LiHe₃⁸⁺ as a kite, lowest π state: a lower bound from the local energy of a combination of Slater functions

An electron moves around these fixed nuclei, with positions (x, y, z) in bohr:
  1: charge 3 at (2.64, 0, 0)
  2: charge 2 at (−4.56, 0, 0)
  3: charge 2 at (−2.16, 2.4, 0)
  4: charge 2 at (−2.16, −2.4, 0)
E is the lowest level that is odd in z. In atomic units, without the constant repulsion between the nuclei, H = −∇²/2 + V, where V is the sum over the nuclei of −(charge)/(distance from the nucleus). The lowest such state is χ = z times a positive function, as it has no nodes beyond those that its symmetry forces. Since ∇²χ = 0, ∇²(χf) = χΔf, where Δf = ∇²f + 2∇χ·∇f/χ.
A variational calculation with many Gaussians gives E ≈ −2.185 (computed). The task is to prove a lower bound without a basis set.

Terms that are alike share a coefficient, and are written as sums:
  Σ is over all the nuclei
  Σ_A is over nucleus 1
  Σ_C is over nuclei 3 and 4
  Σ_K is over the pairs (2, 3) and (2, 4), 3.4 apart
  Σ_L is over the pair (3, 4), 4.8 apart
  Σ_M is over the pairs (1, 3) and (1, 4), 5.4 apart
  Σ_N is over the pair (1, 2), 7.2 apart
Inside a sum, a is the electron's distance from the first nucleus and b from the second. So |∇a| = 1 and Δa = 4/a, and c = ∇a·∇b is the cosine of the angle between the directions to the two nuclei. Also r² = x² + y² + z².

For a positive function P, which may have cusps but no kink across a surface, the local energy of φ = χP is
  W = Hφ/φ = V − ΔP/(2P).
For any state ψ of this symmetry, integration by parts gives ⟨ψ|H − W|ψ⟩ = ∫|∇ψ − ψ∇φ/φ|²/2 ≥ 0, so E ≥ inf W (Barta's inequality). If P is a linear combination of fixed functions, W ≥ a given bound is one linear constraint on the coefficients for each point, so the best bound comes from linear programs, and needs no integrals. Only a few constraints are active. Adding a multiple of f to P changes W at the rate ((V − W)f − Δf/2)/P. The sum of these rates, weighted by the active constraints' Lagrange multipliers, is the rate at which the best bound starts to change, so it gives the coefficient's sign. The exception is an f that outgrows P far away, as a negative coefficient would then make P negative. Limits are for ε → 0⁺. Where W diverges, the constraint is that its leading coefficient is not negative, and the rates are those of that coefficient. The rates use the printed coefficients. Multipliers and optimized values are only computed. The multipliers add up to 1, apart from those where W diverges, and negligible ones are left out. “Proved” means that P > 0 and W ≥ the bound were verified for all configurations by interval arithmetic on boxes, with 1/r as a coordinate far away, and with each pole bounded through its coefficient. Proved bounds are rounded down, and the gaps and their percentages come from the bounds and E as printed.

Far away, W tends to −k²/2 if P falls off as exp(−kr), so the bound can only approach E if k ≤ √(−2E) ≈ 2.09. Start with equal orbitals on all the nuclei, P = Σ(exp(−1.7a)). At a nucleus, W has a pole with coefficient 3.4/P minus the charge. For one nucleus of each kind:
  nucleus 1: P ≈ 1.000, coefficient 0.400
  nucleus 2: P ≈ 1.006, coefficient 1.380
  nucleus 3: P ≈ 1.004, coefficient 1.386
No pole is negative, and E ≥ −3.16 is proved, which leaves a gap of 0.98 to the computed E. W is lowest at (−2.2, 0, 0), 2.4 from nuclei 2, 3 and 4, which is constraint (1).

Each new term comes from a scan of simple ones, with exponents and constants sized from the variational calculation. Every candidate in turn is added, with all the coefficients roughly optimized, and is set aside if that fails or makes them very large. One of the rest is picked by how close its bound comes to the computed E, with a penalty for a long formula. The other candidates shown are sampled afterwards, favouring those that gain, but leaving out any that beat it or nearly tie. Pairs of the candidates shown are tried too, though some may be skipped. A pair is kept only if it looks clearly better than those tried that include the term picked and have no tiny coefficient. The search also tries dropping a term that it added earlier. These tries are reported only when they are adopted.

Round 1. About 130 candidates are tried for a term βf, including these:
  f = Σ_N(exp(−0.85a − 0.85b)/(a + b)), Δf = Σ_N((−3.4/(a(a + b)) − 3.4/(b(a + b)) + 1.445(1 + c)/(a + b) − 4/(a(a + b)²) − 4/(b(a + b)²) + 3.4(1 + c)/(a + b)² + 4(1 + c)/(a + b)³) exp(−0.85a − 0.85b)).
  f = Σ_M((a + b) exp(−0.85a − 0.85b)), Δf = Σ_M((4/a − 3.4(a + b)/a + 4/b − 3.4(a + b)/b − 3.4(1 + c) + 1.445(1 + c)(a + b)) exp(−0.85a − 0.85b)). It outgrows P far away, so β ≥ 0.
  f = Σ_K(ab exp(−0.85a − 0.85b)), Δf = Σ_K((4a/b + 4b/a − 1.7a(3 + c) − 1.7b(3 + c) + 2c + 1.445ab(1 + c)) exp(−0.85a − 0.85b)). It outgrows P far away, so β ≥ 0.
  f = Σ_L(ab exp(−1.5a − 1.5b)), Δf = Σ_L((4a/b + 4b/a − 9a − 9b + 2c + 4.5ab − 3ac − 3bc + 4.5abc) exp(−1.5a − 1.5b)).
  f = Σ_N(b exp(−1.7a)), Δf = Σ_N((4/b − 6.8b/a + 2.89b − 3.4c) exp(−1.7a)). It outgrows P far away, so β ≥ 0.
With all the coefficients optimized again:
  f | rate at (1) | best β | bound
  Σ_N(exp(−0.85a − 0.85b)/(a + b)) | 0.0074 | 930 | −2.65
  Σ_M((a + b) exp(−0.85a − 0.85b)) | 0.24 | 2.1 | −3.05
  Σ_K(ab exp(−0.85a − 0.85b)) | 2.8 | 1.0 | −2.90
  Σ_L(ab exp(−1.5a − 1.5b)) | 0.16 | 26 | −2.94
  Σ_N(b exp(−1.7a)) | −0.022 | no gain (meaning under about 1% of what is left to gain)
Keep Σ_N(exp(−0.85a − 0.85b)/(a + b)), so that P = Σ(exp(−1.7a)) + β Σ_N(exp(−0.85a − 0.85b)/(a + b)).
With β = 1000, E ≥ −2.65 is proved, which leaves a gap of 0.47.
At the optimum, the active constraint is:
  (1) (−3.4, 1.6, 0), 1.5 from nucleus 3: multiplier 1

Round 2. About 130 candidates are tried for a term γf, including these:
  f = Σ_K(exp(−1.7b)/(2 + a)), Δf = Σ_K((−6.8/(b(2 + a)) + 2.89/(2 + a) − 4/(a(2 + a)²) + 3.4c/(2 + a)² + 2/(2 + a)³) exp(−1.7b)).
  f = Σ_K(exp(−1.7b)/(5 + a)), Δf = Σ_K((−6.8/(b(5 + a)) + 2.89/(5 + a) − 4/(a(5 + a)²) + 3.4c/(5 + a)² + 2/(5 + a)³) exp(−1.7b)).
  f = Σ_K(exp(−0.34a − 1.36b)), Δf = Σ_K((−1.36/a − 5.44/b + 0.1156(17 + 8c)) exp(−0.34a − 1.36b)).
  f = Σ_A(exp(−1.7a)/(5 + a)), Δf = Σ_A((−6.8/(a(5 + a)) + 2.89/(5 + a) − 4/(a(5 + a)²) + 3.4/(5 + a)² + 2/(5 + a)³) exp(−1.7a)).
  f = Σ_L((a + b) exp(−0.85a − 0.85b)), Δf = Σ_L((4/a − 3.4(a + b)/a + 4/b − 3.4(a + b)/b − 3.4(1 + c) + 1.445(1 + c)(a + b)) exp(−0.85a − 0.85b)). It outgrows P far away, so γ ≥ 0.
With all the coefficients optimized again:
  f | rate at (1) | best γ | bound
  Σ_K(exp(−1.7b)/(2 + a)) | 0.068 | 13 | −2.49
  Σ_K(exp(−1.7b)/(5 + a)) | 0.026 | 19 | −2.55
  Σ_K(exp(−0.34a − 1.36b)) | 0.28 | 3.8 | −2.39
  Σ_A(exp(−1.7a)/(5 + a)) | −0.000016 | no gain
  Σ_L((a + b) exp(−0.85a − 0.85b)) | 0.050 | 5.0 | −2.55
Keep Σ_K(exp(−0.34a − 1.36b)), so that P = Σ(exp(−1.7a)) + β Σ_N(exp(−0.85a − 0.85b)/(a + b)) + γ Σ_K(exp(−0.34a − 1.36b)).
With γ = 4 and β = 1000, E ≥ −2.39 is proved, which leaves a gap of 0.21.

Round 3. So far k = 1.7. Try other values in P = Σ(exp(−ka)) + β Σ_N(exp(−0.5ka − 0.5kb)/(a + b)) + γ Σ_K(exp(−0.2ka − 0.8kb)), optimizing the coefficients for each:
  k = 1.5: −2.990
  k = 1.6: −2.414
  k = 1.7: −2.387
  k = 1.8: −2.444
  k = 1.9: −2.530
  k = 2: −2.639
So k stays at 1.7.

Round 4. About 130 candidates are tried for a term δf, including these:
  f = x exp(−3√(3 + r²)), Δf = (9r²x/(3 + r²) + 3r²x/((3 + r²)√(3 + r²)) − 21x/√(3 + r²)) exp(−3√(3 + r²)).
  f = Σ_K(ab exp(−1.5a − 1.5b)), Δf = Σ_K((4a/b + 4b/a − 9a − 9b + 2c + 4.5ab − 3ac − 3bc + 4.5abc) exp(−1.5a − 1.5b)).
  f = Σ_K(exp(−1.7b)/(5 + a)).
  f = Σ_C(a² exp(−1.7a)), Δf = Σ_C((10 − 13.6a + 2.89a²) exp(−1.7a)). It outgrows P far away, so δ ≥ 0.
  f = Σ_K(exp(−1.7b)/(2 + a)).
  f = Σ_K(a² exp(−1.7b)), Δf = Σ_K((10 − 6.8a²/b + 2.89a² − 6.8ac) exp(−1.7b)). It outgrows P far away, so δ ≥ 0.
With all the coefficients optimized again:
  f | best δ | bound
  x exp(−3√(3 + r²)) | no gain
  Σ_K(ab exp(−1.5a − 1.5b)) | 1.4 | −2.378
  Σ_K(exp(−1.7b)/(5 + a)) | −8.5 | −2.376
  Σ_C(a² exp(−1.7a)) | no gain
  Σ_K(exp(−1.7b)/(2 + a)) | −8.3 | −2.358
  Σ_K(a² exp(−1.7b)) | no gain
Keep Σ_K(exp(−1.7b)/(2 + a)), so that P = Σ(exp(−1.7a)) + β Σ_N(exp(−0.85a − 0.85b)/(a + b)) + γ Σ_K(exp(−0.34a − 1.36b)) + δ Σ_K(exp(−1.7b)/(2 + a)).
With δ = −8, γ = 3.6 and β = 440, E ≥ −2.36 is proved, which leaves a gap of 0.18.
At the optimum, the active constraints are:
  (1) (−0.89, 1.67, 0), 1.5 from nucleus 3: multiplier 0.62
  (2) (−3.6, 0, 1.8), 2.0 from nucleus 2: multiplier 0.27
  (3) (−3.4, 1, 0), 1.5 from nucleus 2: multiplier 0.11
  (4) (ε − 2.16, 2.4, 0), on nucleus 3: the coefficient of 1/ε in W, multiplier 0.0053

Round 5. About 130 candidates are tried for a term ηf, including these:
  f = Σ_M((a + b) exp(−0.85a − 0.85b)). It outgrows P far away, so η ≥ 0.
  f = Σ_M((a − b) exp(−1.7a)), Δf = Σ_M((4/a − 6.8(a − b)/a − 4/b + 3.4(c − 1) + 2.89(a − b)) exp(−1.7a)).
  f = Σ_C(a exp(−6a)), Δf = Σ_C((4/a − 36 + 36a) exp(−6a)).
  f = Σ_M(exp(−0.85a − 1.7b)), Δf = Σ_M((−3.4/a − 6.8/b + 0.7225(5 + 4c)) exp(−0.85a − 1.7b)).
With all the coefficients optimized again:
  f | rates at (1), (2), (3), (4) | weighted sum | best η | bound
  Σ_M((a + b) exp(−0.85a − 0.85b)) | 0.14, −0.022, −0.036, −0.069 | 0.077 | 0.36 | −2.353
  Σ_M((a − b) exp(−1.7a)) | 0.023, −0.00090, −0.0011, −0.0017 | 0.014 | no gain
  Σ_C(a exp(−6a)) | −0.0098, −0.0000019, −0.00087, −2.9 | −0.022 | −0.42 | −2.356
  Σ_M(exp(−0.85a − 1.7b)) | 0.029, −0.00046, −0.0013, 0.020 | 0.018 | 4.5 | −2.338
Keep Σ_M(exp(−0.85a − 1.7b)), so that P = Σ(exp(−1.7a)) + β Σ_N(exp(−0.85a − 0.85b)/(a + b)) + γ Σ_K(exp(−0.34a − 1.36b)) + δ Σ_K(exp(−1.7b)/(2 + a)) + η Σ_M(exp(−0.85a − 1.7b)).
With η = 5, δ = −9, γ = 4.3 and β = 700, E ≥ −2.342 is proved, which leaves a gap of 0.16.

Round 6. About 130 candidates are tried for a term ζf, including these:
  f = Σ_N((a − b)² exp(−0.85a − 0.85b)), Δf = Σ_N((8(a − b)/a − 3.4(a − b)²/a − 8(a − b)/b − 3.4(a − b)²/b + 4(1 − c) + 1.445(1 + c)(a − b)²) exp(−0.85a − 0.85b)).
  f = Σ_M(exp(−0.34a − 1.36b)), Δf = Σ_M((−1.36/a − 5.44/b + 0.1156(17 + 8c)) exp(−0.34a − 1.36b)).
  f = Σ_K(exp(−1.5a − 1.5b)), Δf = Σ_K((−6/a − 6/b + 4.5 + 4.5c) exp(−1.5a − 1.5b)).
  f = Σ_N(exp(−1.7a − 0.85b)), Δf = Σ_N((−6.8/a − 3.4/b + 0.7225(5 + 4c)) exp(−1.7a − 0.85b)).
  f = Σ_L((a² − b²) exp(−6a) + (b² − a²) exp(−6b)), Δf = Σ_L((−48a + 24b²/a + 36a² − 36b² + 24bc) exp(−6a) + (24a²/b − 48b − 36a² + 24ac + 36b²) exp(−6b)).
With all the coefficients optimized again:
  f | best ζ | bound
  Σ_N((a − b)² exp(−0.85a − 0.85b)) | 1.3 | −2.309
  Σ_M(exp(−0.34a − 1.36b)) | −0.66 | −2.334
  Σ_K(exp(−1.5a − 1.5b)) | no gain
  Σ_N(exp(−1.7a − 0.85b)) | no gain
  Σ_L((a² − b²) exp(−6a) + (b² − a²) exp(−6b)) | −0.0052 | −2.336
Keep Σ_N((a − b)² exp(−0.85a − 0.85b)), so that P = Σ(exp(−1.7a)) + β Σ_N(exp(−0.85a − 0.85b)/(a + b)) + γ Σ_K(exp(−0.34a − 1.36b)) + δ Σ_K(exp(−1.7b)/(2 + a)) + η Σ_M(exp(−0.85a − 1.7b)) + ζ Σ_N((a − b)² exp(−0.85a − 0.85b)).
With ζ = 1.2, η = 10, δ = −10, γ = 5.3 and β = 600, E ≥ −2.313 is proved, which leaves a gap of 0.13.

In all, P = Σ(exp(−1.7a)) + 600 Σ_N(exp(−0.85a − 0.85b)/(a + b)) + 5.3 Σ_K(exp(−0.34a − 1.36b)) − 10 Σ_K(exp(−1.7b)/(2 + a)) + 10 Σ_M(exp(−0.85a − 1.7b)) + 1.2 Σ_N((a − b)² exp(−0.85a − 0.85b))
gives E ≥ −2.313. The gap is 5.9% of the binding energy, −E.